Relaxation rate of a facilitated spin chain with a softened constraint

In equilibrium the sites of an infinite chain independently hold 0 or 1, with probabilities 1/3 and 2/3. Site i is redrawn at rate 1 if at least one of the sets {i − 1, i + 2}, {i + 2, i + 3} and {i − 1, i + 1, i + 3} holds only 1's, and at rate 1/10 otherwise. Bound the generator's gap Δ.

All bounds are rounded outwards (lower ones down, upper ones up). The percentage width comes from the printed bounds, as does the percentage after “at least”, which is rounded down.

Minus the generator is H = Σhᵢ, where hᵢ = g(1 − average over site i), and the rate g depends on the context, which is written with a dot for that site. Comparison with independent sites gives Δ ≥ 1/10.

On 2 free sites (in parentheses) between fixed ones, the slowest blocks of H are
0(00,01,10,11)000 (and 4 more with this spectrum): [[4,−2,−2,0], [−1,3,0,−2], [−1,0,3,−2], [0,−1,−1,2]]/30, eigenvalues 0, 1/10 (×2), 1/5
0(00,01,10,11)010 (and 1 more with this spectrum): [[4,−2,−2,0], [−1,3,0,−2], [−1,0,21,−20], [0,−1,−10,11]]/30, characteristic polynomial x(10x − 1)(100x² − 120x + 17), eigenvalues 0, 1/10, (6 − √19)/10, (6 + √19)/10
0(00,01,10,11)011 (and 1 more with this spectrum): [[22,−20,−2,0], [−10,12,0,−2], [−1,0,21,−20], [0,−1,−10,11]]/30, eigenvalues 0, 1/10, 1, 11/10
0(00,01,10,11)110 (and 3 more with this spectrum): [[22,−2,−20,0], [−1,21,0,−20], [−10,0,30,−20], [0,−10,−10,20]]/30, eigenvalues 0, 1/2, 1, 8/5
1(00,01,10,11)010: [[4,−2,−2,0], [−1,21,0,−20], [−1,0,21,−20], [0,−10,−10,20]]/30, characteristic polynomial x(10x − 7)(10x² − 15x + 2), eigenvalues 0, (15 − √145)/20, 7/10, (15 + √145)/20

On 3 free sites, the slowest blocks of H are
0(000,001,010,011,100,101,110,111)000 (and 1 more with this spectrum): [[6,−2,−2,0,−2,0,0,0], [−1,5,0,−2,0,−2,0,0], [−1,0,5,−2,0,0,−2,0], [0,−1,−1,4,0,0,0,−2], [−1,0,0,0,5,−2,−2,0], [0,−1,0,0,−1,4,0,−2], [0,0,−1,0,−1,0,4,−2], [0,0,0,−1,0,−1,−1,3]]/30, eigenvalues 0, 1/10 (×3), 1/5 (×3), 3/10
0(000,001,010,011,100,101,110,111)010: [[6,−2,−2,0,−2,0,0,0], [−1,5,0,−2,0,−2,0,0], [−1,0,23,−20,0,0,−2,0], [0,−1,−10,13,0,0,0,−2], [−1,0,0,0,5,−2,−2,0], [0,−1,0,0,−1,22,0,−20], [0,0,−1,0,−1,0,22,−20], [0,0,0,−1,0,−10,−10,21]]/30, eigenvalues 0, 1/10, 0.140, 0.181, 0.255, …

Upper bounds. A test function Σₓe^(ikx)uₓ gives Δ ≤ f/S, its Dirichlet form over its variance, per site. Below, [w] is 1 where the string w occurs and 0 elsewhere. For u = [000] at k = 0, f sums probability × rate × |change|² over one direction of each move that contributes: 00(1→0)00 2/243 × 1/30 × 9; 00(1→0)010 4/729 × 1/30 × 4; 00(1→0)011 8/729 × 1/3 × 4; 00(1→0)10 4/243 × 1/30 × 1; 00(1→0)110 8/729 × 1/30 × 1; 00(1→0)111 16/729 × 1/3 × 1; 10(1→0)00 4/243 × 1/30 × 4; 10(1→0)010 8/729 × 1/30 × 1; 10(1→0)011 16/729 × 1/3 × 1; 1(1→0)00 4/81 × 1/30 × 1. S is the Fourier sum of the covariances at all distances, and both come from unrounded values. The best few distinct bounds from each length of string, with k the best multiple of π/2 or π/3 for each u:
u | mean | covariance at distance 0, 1, … | k | S | f | Δ ≤
[0] | 1/3 | 2/9 | 0 | 2/9 | 13/81 | 13/18
[00] | 1/9 | 8/81, 2/81 | 0 | 4/27 | 44/405 | 11/15
[01] | 2/9 | 14/81, −4/81 | π | 22/81 | 1/5 | 81/110
[000] | 1/27 | 26/729, 8/729, 2/729 | 0 | 46/729 | 137/3645 | 137/230
[100] | 2/27 | 50/729, −4/729, −4/729 | π/2 | 58/729 | 229/3645 | 229/290
[0000] | 1/81 | 80/6561, 26/6561, 8/6561, 2/6561 | 0 | 152/6561 | 464/32805 | 58/95
[00000] | 1/243 | 242/59049, 80/59049, 26/59049, 8/59049, … | 0 | 158/19683 | 0.00526 | 0.656
[000000] | 1/729 | 0.00137, 0.000455, 80/531441, 26/531441, … | 0 | 0.002717 | 0.001936 | 0.713
Optimizing u on 2, 3, 7, 9 sites (2, 4, 64, 256 parameters, 0.5 s) gives Δ ≤ 0.656, 0.498, 0.364, 0.358 at k = 0.

Lower bounds. Let εₘ be the least nonzero level of m consecutive terms with the worst fixed boundary. Terms more than 3 apart commute, so their products are ≥ 0, and ‖h‖ ≤ 1. Squaring the block and adding its translates, as Knabe did, then gives Δ ≥ (mεₘ − 3²)/(m − 3), which no length below makes positive. More flexibly, a semidefinite program makes Σᵢⱼhᵢhⱼ/(m − |i − j|) − γΣhᵢ/m + Y⊗1 − 1⊗Y ≥ 0 on the block, where Y acts on the excited states of m − 1 terms, within each class of strings that they connect. Over all translates Y cancels and only distant products are missing, so H² ≥ γH and Δ ≥ γ.
m | largest matrix | εₘ ≥ | that boundary | unknowns in Y | γ | seconds
4 | 16 | 1/10 | 0…000 | 448 | 0.217 | 0.2
5 | 32 | 1/10 | 0…000 | 1920 | 0.289 | 2
6 | 64 | 1/10 | 0…000 | 7936 | 0.328 | 89
7 | 128 | 0.099999 | 0…000 | – | not run | 0.1
8 | 256 | 0.099999 | 0…000 | – | not run | 0.6

What mattered at m = 5. Each version of that inequality is limited by a worst block state (uncertified), whose products at distance 0, 1, … add up to about the best γ, in units of its energy. With Y = 0 it has 70, <1, 8, 22, <1% of its energy on successive terms, whereas Y forces equal shares.
version | % of its energy in the leading contexts | products by distance | γ
Y = 0 | 0·111: 32, 0·011: 15, 1·110: 14, 0·110: 8, the rest: 31 | 0.761, 0.039, −0.269, −0.684, 0.002 | none
no products beyond distance 3 | 0·000: 15, 0·010: 11, 0·001: 11, 0·100: 11, the rest: 52 | 0.303, −0.001, −0.033, −0.038 | 0.230
full | 0·000: 16, 0·001: 12, 0·010: 10, 1·000: 10, the rest: 52 | 0.354, −0.007, −0.063, −0.039, 0.045 | 0.289

So 0.328 ≤ Δ ≤ 0.358, a width of 8.4% of the upper bound. The level ε₈ ≤ 0.100001, with ≈0, ≈0, ≈0, ≈0, ≈0, ≈0, 40, 60% of its energy on successive terms (averaged over its degenerate states), lies at least 69% below Δ: the ends put it inside the bulk gap.